Inner projections for two charged anyons with statistics parameter 1/3 in a trap

Two anyons in a plane gain the phase exp(iπα), α = 1/3, on exchange, and their wavefunction vanishes at contact. They have H = ½(p₁² + p₂² + r₁² + r₂²) + V in oscillator units, with V = 5/r at distance r. E is the lowest level with relative angular momentum α and an unexcited centre of mass.

Bounds are rounded outwards (lower ones down, upper ones up). Gaps come from the printed numbers.

Write the state as f(r) times the free r^(1/3) exp(−r²/4). On f, H = 7/3 + K + V, and means ⟨…⟩ have the weight r^(5/3) exp(−r²/2). Here Krᵏ = k rᵏ − k(k + 2/3) rᵏ⁻², so Kr = −(5/3)/r + r and Kr² = −16/3 + 2r². Its levels are 0, 2, 4, 6, … ⟨Krᵏ⟩ = 0 and ⟨r⟩ = μ = √2 Γ(11/6)/Γ(4/3) ≈ 1.489719 give ⟨r⁻¹⟩ = (3/5)μ, ⟨r²⟩ = 8/3, ⟨r³⟩ = (11/3)μ, ⟨r⁴⟩ = 112/9 and ⟨r⁵⟩ = (187/9)μ.

Schwarz's inequality gives V ≥ |g⟩⟨g|/⟨g²/V⟩ for any g. Choosing g = (K − ε)f makes this weaker repulsion solvable: it lifts as many of K's levels above ε as the quadratic form G = ⟨fg⟩ + ⟨g²/V⟩ has negative directions. Try f = 1 + 3r, with Kf = −5/r + 3r and 1/V = r/5:
⟨f²⟩ = ⟨1 + 6r + 9r²⟩ = 1 + 6μ + 24 = 25 + 6μ
⟨f Kf⟩ = ⟨−5/r − 15 + 3r + 9r²⟩ = −3μ − 15 + 3μ + 24 = 9
⟨rf²⟩ = ⟨r + 6r² + 9r³⟩ = μ + 16 + 33μ = 16 + 34μ
⟨rf Kf⟩ = ⟨−5 − 15r + 3r² + 9r³⟩ = −5 − 15μ + 8 + 33μ = 3 + 18μ
⟨r(Kf)²⟩ = ⟨25/r − 30r + 9r³⟩ = 15μ − 30μ + 33μ = 18μ.
So G ≈ 14.363 − 45.864ε + 13.330ε², negative from 0.348 to 3.092. K's next level is 2, so this proves only E − 7/3 ≥ 2. This f has the exact cusp, so (K + V)f = 15 + 3r, with mean 3.25610 and variance 0.685. Temple's bound would need a mean below the free level 2.

At ε = 3.025, two levels must be lifted:
f = 1 + 0.41r − 0.41r²
g ≈ −0.683333/r − 0.838333 − 0.83025r + 0.42025r² (used unrounded)
⟨fg⟩ ≈ −1.275
⟨g²/V⟩ ≈ 0.6360;
f = 1 + 1.1r + 4.3r²
g ≈ −1.83333/r − 25.9583 − 2.2275r − 4.4075r² (used unrounded)
⟨fg⟩ ≈ ⟨−1.833333/r − 27.975 − 38.665r − 118.4786r² − 14.4265r³ − 18.95225r⁴⟩ ≈ −717.809
⟨g²/V⟩ ≈ ⟨0.6722222/r + 19.03611 + 136.4005r + 26.36104r² + 46.75689r³ + 3.927083r⁴ + 3.885211r⁵⟩ ≈ 717.661.
G ≈ [[−0.6390, 0.00199], [0.00199, −0.148]] is negative definite, so E − 7/3 ≥ 3.025. Bazley's projection on 1, 2, 4, 8 and 16 of K's eigenfunctions gives 2.000, 3.0250, 3.0258, 3.0262 and 3.02672.

Building f from the first n of 1, r, r², …, with Rayleigh–Ritz in the same, encloses E − 7/3. Gaps are relative to V's shift of this level, about 3.03.
n | lower | upper | gap | time
2 | 1.99 | 3.14 | 38% | 10 ms
3 | 3.0254 | 3.0295 | 0.14% | 10 ms
4 | 3.027291373 | 3.027291423 | 1.7×10⁻⁶% | 10 ms
So 5.360624706 ≤ E ≤ 5.360624757.